The Hartree–Fock weight in SeO₂, from energy moments

SeO₂ lies in the yz plane, with z pointing from Se along the bisector of its two equal bonds. It has Se–O = 1.61 Å and ∠OSeO = 115°. Ĥ is the Coulomb Hamiltonian of 16 electrons (34 more are frozen) in 11 orbitals: 5b₂² 10a₁² 6b₂² 11a₁² 4b₁² 7b₂² 12a₁² 2a₂² of Hartree–Fock (RHF) in cc-pVDZ, and the 3 virtual combinations closest to the STO-3G space. Its rounded integrals define a finite-basis problem, not the continuum one. Energies are in mEh, with totals counted from E(RHF) = −2549.409 Eh. The Fock levels are 5b₂ −1322 (83% on O), 10a₁ −858 (51% on Se), 6b₂ −630 (78% on O), 11a₁ −624 (62% on O), 4b₁ −589 (54% on O), 7b₂ −500 (100% on O), 12a₁ −467 (73% on O), 2a₂ −465 (100% on O), 5b₁ 29 (54% on Se), 13a₁ 332 (53% on Se) and 8b₂ 372 (62% on Se). Percentages are uncertified weights of orbitals on sets of like atoms and, below, of vectors in excitations i → a of the RHF determinant (only the largest are listed).

ψ is the lowest of 2351 ¹A₁ states (in C₂v), with energy E₀. Bound w = |⟨Φ|ψ⟩|², for the RHF determinant Φ, from its Lanczos coefficients a_k (diagonal) and b_k, which encode its energy moments, and a sharp floor under the second level. Bounds are rounded outwards. Widths are taken from the printed bounds; other table entries, intermediate steps and diagnostics use unrounded values.

As exceptions, (V/D)², the share of the variance and the share of the slack come from the printed numbers.

The second ¹A₁ level (48% 4b₁ → 5b₁), rounded down, is β = 159. A verified Cholesky factorization of Ĥ − β plus a rank-one term proves that only ψ lies below it (this step needs the whole matrix, and is not timed below). So w is Φ's whole weight below 159. These are the heaviest excitations in ψ, each with the norm V and mean energy D of its part of ĤΦ, and the first-order weight (V/D)² (all uncertified):
excitation | coupling V | energy D | (V/D)² | weight in ψ
2a₂² → 5b₁² | 125 | 540 | 0.054 | 0.028
7b₂ 2a₂ → 5b₁ 13a₁ | 143 | 932 | 0.024 | 0.014
12a₁ 2a₂ → 5b₁ 8b₂ | 144 | 966 | 0.022 | 0.012
4b₁ → 5b₁ | 0 | – | 0 | 0.012
4b₁² → 5b₁² | 98 | 672 | 0.021 | 0.0058

Their V² make up 35% of the variance, b₁² = 433.90². With a₁ = 0, Cantelli's inequality gives w ≥ 159²/(159² + 433.90²) ≈ 0.118. Next, a₂ = 1639.39, so the Ritz values are 819.695 ∓ √(819.695² + 433.90²) = −107.76 and 1747.15. As E₀ is below the first, averaging (Ĥ − 1747.15)² in Φ gives w ≤ (433.90² + 1747.15²)/1854.91² ≈ 0.942 (Gauss). For the other side, the pivots of the Lanczos matrix minus β start from d₁ = −159, with d₂ = 1639.39 − 159 + 433.90²/159 = 2664.5. Closing the chain with a* = β + b₂²/d₂ = 159 + 930.66²/2664.5 = 484.1 makes β an eigenvalue, with the levels −257.9, 159 and 2222.4 (Gauss–Radau) and the lowest eigenvector (1, −0.5944, 0.7456). No spectrum with these moments has less weight below β (Chebyshev–Markov–Stieltjes), so w ≥ 1/(1 + 0.5944² + 0.7456²) ≈ 0.523.

Repeating this for 10 steps (21 ms to find a_k and b_k), the lowest levels also enclose E₀ (Lehmann, Ritz). The last column uses the uncertified w = 0.8696:
k | a_k | b_k | d_k | a* | E₀ ≥ | E₀ ≤ | w ≥ | w ≤ | width/(1 − w)
1 | 0 | 434 | −159 | −1025 | −1184.1 | 0 | 0.118 | 1 | 6.8
2 | 1639 | 931 | 2664 | 484 | −258.0 | −107.7 | 0.523 | 0.942 | 3.2
3 | 2956 | 1634 | 2472 | 1239 | −170.2 | −126.7 | 0.735 | 0.915 | 1.4
4 | 3969 | 2129 | 2730 | 1820 | −149.6 | −132.8 | 0.816 | 0.902 | 0.66
5 | 4251 | 2151 | 2431 | 2062 | −143.3 | −135.8 | 0.847 | 0.892 | 0.35
6 | 3873 | 1831 | 1811 | 2009 | −141.2 | −137.8 | 0.859 | 0.884 | 0.19
7 | 4098 | 2141 | 2089 | 2354 | −140.4 | −138.7 | 0.865 | 0.879 | 0.11
8 | 4112 | 1939 | 1758 | 2298 | −140.06 | −139.28 | 0.8676 | 0.8748 | 0.055
9 | 3825 | 1739 | 1526 | 2141 | −139.93 | −139.59 | 0.8686 | 0.8722 | 0.028
10 | 3519 | 1726 | 1378 | 2320 | −139.89 | −139.74 | 0.8691 | 0.8708 | 0.013

At k = 3, 75% of the slack is in the lower bound, whose spectrum puts 0.21 at 159. The true second level has 0.024, and the heaviest excited levels have 0.024 at 159 (48% 4b₁ → 5b₁), 0.0082 at 627 (32% 10a₁ → 13a₁) and 0.0055 at 1228 (4.7% 4b₁ 7b₂² → 5b₁ 8b₂²), uncertified. Lowering β to 10 or −80 would leave w ≥ 0.457 or 0.077. Knowing E₀ = −139.84 would give Eckart's w ≥ 159/298.84 ≈ 0.532, and Gordon's w ≤ 1/(1 + (139.84/433.90)²) ≈ 0.906, and then [0.813, 0.888] at k = 2, [0.853, 0.880] at k = 3 and [0.863, 0.876] at k = 4.

Varying Se–O, with new orbitals each time:
Se–O | b₁ | a₂ | b₂ | β | w ≥ (Cantelli) | w at k = 2 | w later | heaviest excitation
1.40 Å | 391 | 1966 | 945 | 363 | 0.462 | [0.809, 0.965] | [0.9330, 0.9356] at k = 7 | 1.3% 2a₂² → 5b₁²
1.61 Å | 434 | 1639 | 931 | 159 | 0.118 | [0.523, 0.942] | [0.8686, 0.8722] at k = 9 | 2.8% 2a₂² → 5b₁²
1.90 Å | 461 | 1242 | 834 | −72 | none | [0.044, 0.902] | [0.6489, 0.6521] at k = 14 | 6.9% 2a₂² → 5b₁²
2.20 Å | 293 | 1031 | 769 | −212 | none | [0, 0.935] | [0.1051, 0.1108] at k = 20 | 17% 4b₁ → 5b₁
2.60 Å | 194 | 1322 | 841 | −243 | none | [0, 0.980] | [0, 0.0048] at k = 19 | 11% 6b₂ 2a₂ 7b₂ → 5b₁ 13a₁ 8b₂

So w falls at each step from 1.40 Å to 2.60 Å.